Proving the ground-state spin of a seven-site cluster with 14 bonds as a site energy varies

The seven sites have one orbital each, and the 14 bonds are 1–2–3–4–5–6, 1–3, 1–5, 1–7, 2–5, 2–7, 3–6, 3–7, 4–6 and 5–7. The Hamiltonian is H = −t Σ hᵢⱼ + U Σ nᵢ↑nᵢ↓, where hᵢⱼ = Σσ (c†ᵢσ cⱼσ + h.c.) hops along a bond. Here t = 1 and U = 6, so energies are in units of t.

Let H(λ) be this Hamiltonian with the energy of sites 4 and 6 raised by λ. E(S) is the finite model's lowest energy with seven electrons and total spin S. Which spin is lowest at each point of 3 ≤ λ ≤ 6?

Lower bounds are rounded down, intervals where the spin is proved are rounded inwards, and those that contain a crossing outwards. Percentages come from the printed intervals.

Values on a grid prove nothing in between, but each E is a minimum of functions linear in λ, and so is concave. It therefore lies above the chord through any two lower bounds, between their points, and below the straight line ⟨H(λ)⟩ of any one trial state, whose slope is that state's occupation of the shifted sites. The lower bounds below come from verified Cholesky factorizations (the numbers of multiplets are 784 for S = 1/2 and 392 for S = 3/2; 0.9 s in all), and the lines from the lowest state at each point, rounded upwards.

λ | E(1/2) ≥ | line above E(1/2) | E(3/2) ≥ | line above E(3/2) | other spins ≥
3 | 1.8291 | −3.0068 + 1.6121λ | 1.9992 | −2.4407 + 1.48λ | 3.0906
4 | 3.3351 | −2.2257 + 1.3903λ | 3.3655 | −1.6546 + 1.2551λ | 4.8327
4.2 | 3.6082 | −2.0235 + 1.341λ | 3.6124 | −1.485 + 1.2137λ | 5.0942
4.4 | 3.8715 | −1.811 + 1.2915λ | 3.8512 | −1.3161 + 1.1744λ | 5.3246
5 | 4.6030 | −1.1405 + 1.1488λ | 4.5233 | −0.8213 + 1.069λ | 5.9973
6 | 5.6457 | −0.0178 + 0.944λ | 5.5168 | −0.0167 + 0.9223λ | 7.0777

The lines above E(3/2) from λ = 5 and 6 meet at λ ≈ 5.4847, at a height of 5.0418. The nearest rival chord, under E(1/2), is at 5.1084 there and clears both ends too, so S = 3/2 on that whole interval. Between λ = 4.2 and 4.4, the chord under E(3/2) minus the line −2.0235 + 1.341λ above E(1/2) goes from 0.0037 to −0.0257, which gives S = 1/2 from 4.2 up to 4.225. Between λ = 4.4 and 4.2, the chord under E(1/2) minus the line −1.3161 + 1.1744λ above E(3/2) goes from 0.02024 to −0.00818, which gives S = 3/2 from 4.4 down to 4.258. The points were chosen one at a time, each near the middle of a long stretch that was still open. Using every interval's chords and the lines from its two ends, they decide this much:

point added | proved | share of the range left open
3 and 6 | S = 1/2 on (3, 3.38); S = 3/2 on (5.64, 6) | 75%
4 | S = 1/2 on (3, 4.09); S = 3/2 on (5.45, 6) | 45%
5 | S = 1/2 on (3, 4.12); S = 3/2 on (4.61, 6) | 16%
4.4 | S = 1/2 on (3, 4.17); S = 3/2 on (4.28, 6) | 3.7%
4.2 | S = 1/2 on (3, 4.225); S = 3/2 on (4.243, 6) | 0.60%

The doublet and the quartet cross somewhere in 4.225 ≤ λ ≤ 4.243. At λ = 4.2 their lines' slopes are 1.341 and 1.2137, so raising λ favours the quartet.